One electron on the bare nuclei of C₂H₈NP (SMILES CNCP)

The 12 nuclei of C₂H₈NP are fixed by this idealized Z-matrix, in bohr and degrees:
C1
N2 C1 2.75
C3 N2 2.75 C1 111
P4 C3 3.45 N2 96 C1 −175
H5 C1 2.05 N2 109 C3 180
H6 C1 2.05 N2 111 C3 −60
H7 C1 2.05 N2 112 C3 60
H8 N2 1.95 C1 110 H5 60
H9 C3 2.05 N2 113 C1 −55
H10 C3 2.05 N2 112 C1 70
H11 P4 2.65 C3 97 N2 −165
H12 P4 2.65 C3 97 N2 −65
One nonrelativistic electron in ℝ³ has H = −½Δ − Σ Zᵢ/rᵢ in atomic units. We enclose the deepest levels of this ion, C₂H₈NP⁴¹⁺.

Bounds are rounded outwards (lower ones down, upper ones up). Percentages come from the printed numbers.

Near a nucleus Z, the other 11 attract by Φ + U₁ + U₂ + …, where the multipole Uₗ has the angular mean square (Mₗrˡ)²/(2l+1), so M₁ is the field. Its 1s level should be near e = −Z²/2 − Φ. Distances are shown rounded, but all sums use them unrounded.
P4: Φ = 6/7.26 + 7/4.63 + 6/3.45 + 1/8.53 + 1/8.06 + 1/7.97 + 1/4.65 + 1/4.69 + 1/4.59 + 2×1/2.65 ≈ 5.845, so e ≈ −118.345. The fields, 0.50 from C3, 0.33 from N2, 0.14 from H11, 0.14 from H12 and 7 more, combine to M₁ = 1.02; M₂ = 0.182 and M₃ = 0.064.

Cutting space into disjoint balls and their exterior, with Neumann conditions, lowers every level. For a nucleus alone in a ball of radius d, the slopes of hydrogen's regular s and p solutions at Zd give floors, in units of Z²: P (d = 1) has its first two levels above −0.501×225 and −0.126×225; N (d = 0.7) has no level under −0.508×49; C (d = 0.7) has no level under −0.522×36; H (d = 0.6) has no level under −2.557. In N2's ball the others attract by at most Σ Z/(distance − 0.7) ≈ 2×6/2.05 + 15/3.93 + 1/3.23 + 1/3.28 + 2×1/3.30 + 1/1.25 + 1/3.32 + 1/5.99 + 1/4.28, which rounds up to 12.4. The exterior's potential is harmonic, so it is lowest on some ball's surface. For each ball, here are that attraction, the floors under its first two levels, and the floor under the potential on its surface.
ball | others | first | second | surface
C1 | 10.6 | −29.4 | – | −19.2
N2 | 12.4 | −37.3 | – | −22.4
C3 | 13.4 | −32.2 | – | −22.0
P4 | 7.8 | −120.6 | −36.2 | −22.8
H8 (the worst H) | 14.1 | −16.7 | – | −15.8
So at most one level lies under ρ = −37.3, set by N2's first level, and the ground energy is at least −120.6, against −882 for the united atom. The balls tried give no ρ a full hartree above the 1s levels of C and N, so those aren't enclosed.

With that count, Temple's lower bound lies about σ²/(−37.3 − e) under the energy of a trial function with variance σ². A plain 1s has σ² ≈ M₁²/Z² + 9M₂²/2Z⁴ + 45M₃²/Z⁶. The factor 1 + Σ Uₗ(1/(lZ²) + r/((l+1)Z)), over l ≤ L, cancels those multipoles and gains about 9M₁²/4Z⁴ + 15M₂²/2Z⁶ + 525M₃²/8Z⁸.
P4: σ² ≈ 1.02²/225 + 0.182²/11250 + 0.064²/253125 ≈ 0.0046, and with every remainder bounded it is at most 0.0046, costing 0.0046/81.0 = 5.7×10⁻⁵. Polarizing gains 4.6×10⁻⁵ + 2.2×10⁻⁸ + 1.0×10⁻¹⁰, and leaves σ² ≤ 3.3×10⁻⁶, 3.3×10⁻⁸, 1.6×10⁻⁸ for L = 1, 2, 3.

Temple's and Ritz's bounds take 0.2 s of interval arithmetic. The table has the level's enclosure without polarization, its widths before rounding as L grows, and the best enclosure.
level | near | L=0 | widths at L=1, 2, 3 | best | width/Φ
1 | P4 | [−118.344628, −118.344570] | 4×10⁻⁸, 4×10⁻¹⁰, 2×10⁻¹⁰ | [−118.344616795, −118.344616794] | 2×10⁻⁸%

To more digits P4's e is in [−118.3445710, −118.3445709], so level 1 lies between 4.57×10⁻⁵ and 4.59×10⁻⁵ below it. The balls' −120.6 was 1.9% too low.